Free energy of the hard-core lattice gas on the four-dimensional hypercubic lattice

The infinite four-dimensional hypercubic lattice has a site at each integer (x,y,z,w). Bonds join sites that differ by (1,0,0,0), (0,1,0,0), (0,0,1,0) or (0,0,0,1). Each site holds n = 0 or 1 particles. The Boltzmann weight has a factor (1 − nᵢnⱼ) for each bond and (1/2)^nᵢ for each site. Z sums these weights on a box of N sites with free boundaries. Bound p = lim (ln Z)/N, which is −βf per site.

Bounds are rounded outwards (lower ones down, upper ones up), and the gaps between them come from the printed numbers.

Label sublattices by x + y + z + w mod 2, and give the states 0, 1 independent probabilities (1, 0) on sublattice 0; (2/3, 1/3) on sublattice 1, which breaks no exclusion. By Gibbs–Bogoliubov, p is at least any state's entropy plus its mean log weight, here 0.3183 + (1/6) ln(1/2), so p ≥ 0.2027.

Order the sites by w, then z, then y, then x, and write the weight as a product of one factor W per site, which depends on that site and on a few earlier ones, its shield. Summing over the last site turns its W into a number R(shield), and so on backwards, so each site multiplies Z by between min R and max R. Moving a positive factor from some sites in one W to their translates in another leaves p unchanged, and can make R more even. Site 0 is the origin, and its shield is the first k of 1, 2, … = (−1,0,0,0), (0,−1,0,0), (0,0,−1,0), (0,0,0,−1), (1,−1,0,0), (0,1,−1,0), (1,0,−1,0), (0,0,1,−1), (0,1,0,−1), (1,0,0,−1), (1,1,−1,0), (0,1,1,−1), (1,0,1,−1), (1,1,0,−1). States that break an exclusion within the shield cannot occur, and are left out.

With nothing moved, only the sites that interact with site 0 matter.
W = (1 − n₀n₁)(1 − n₀n₂)(1 − n₀n₃)(1 − n₀n₄) · (1/2)^n₀, so R(0000) = 1 + 1/2 = 3/2, and otherwise R = 1.
Hence 1 ≤ e^p ≤ 3/2, and 0.000 ≤ p ≤ 0.406.

At k = 4, move factors from 1 to 0; 2 to 0; 3 to 0 and 4 to 0.
W = (1 − n₀n₁)(1 − n₀n₂)(1 − n₀n₃)(1 − n₀n₄) · (1/2)^n₀ · (12/13)^(4n₀ − n₁ − n₂ − n₃ − n₄), so R(0000) = 1 + 0.363 = 1.363, R(0001) = R(0010) = R(0100) = R(1000) = 1.083, R(0111) = R(1011) = R(1101) = R(1110) = 1.271, R(1111) = 1.377, and otherwise R = 1.174.
Hence, rounding outwards, 1.083 ≤ e^p ≤ 1.378, and 0.079 ≤ p ≤ 0.321.

Next, arbitrary moved factors are optimized for each side separately, the lower one by a local search. The upper bound is then the Markov entropy decomposition, which replaces the entropy per site by that of a site given its shield. Gaps are relative to Δ ≈ 0.219, the midpoint of the best bounds.
k | shield states | p ≥ | p ≤ | gap/Δ | time
4 | 16 | 0.201 | 0.312 | 51% | 0.05 s
5 | 24 | 0.201 | 0.272 | 32% | 0.05 s
6 | 36 | 0.201 | 0.272 | 32% | 0.05 s
7 | 60 | 0.201 | 0.249 | 22% | 0.06 s
8 | 90 | 0.201 | 0.249 | 22% | 0.07 s
10 | 270 | 0.201 | 0.235 | 16% | 0.1 s
12 | 504 | 0.201 | 0.235 | 16% | 0.3 s
14 | 1,092 | 0.201 | 0.235 | 16% | 0.8 s

Adding (1,−1,0,0) at k = 5 divides the gap by 1.6, while adding (0,1,−1,0) at k = 6 doesn't change it to the digits shown. The local search found no better lower bound with the larger shields, to the digits shown. No lower bound in the table beats the product state's, so the result is 0.2027 ≤ p ≤ 0.235. The Bethe approximation, 0.2185, is not excluded by the bounds. At k = 12, the upper bound is 0.406 with nothing moved, 0.312 with one-site factors, 0.252 with pairs, 0.237 with triples and 0.235 with four-site factors, as with all factors.

The local distribution that attains the k = 14 upper bound has, uncertified, ⟨nᵢ⟩ = 0.154, against 0.167 in the product state. With the weight (1/2)^(nᵢ) changed to w^(nᵢ), the bounds on p are these.
w | product state ≥ | k = 12 ≥ | k = 12 ≤
1/5 | 0.091 | 0.1176 | 0.1248
1/3 | 0.143 | 0.161 | 0.179
2/5 | 0.168 | 0.178 | 0.202
1/2 | 0.202 | 0.201 | 0.235
3/5 | 0.235 | 0.221 | 0.264
2/3 | 0.255 | 0.233 | 0.283
4/5 | 0.293 | 0.254 | 0.318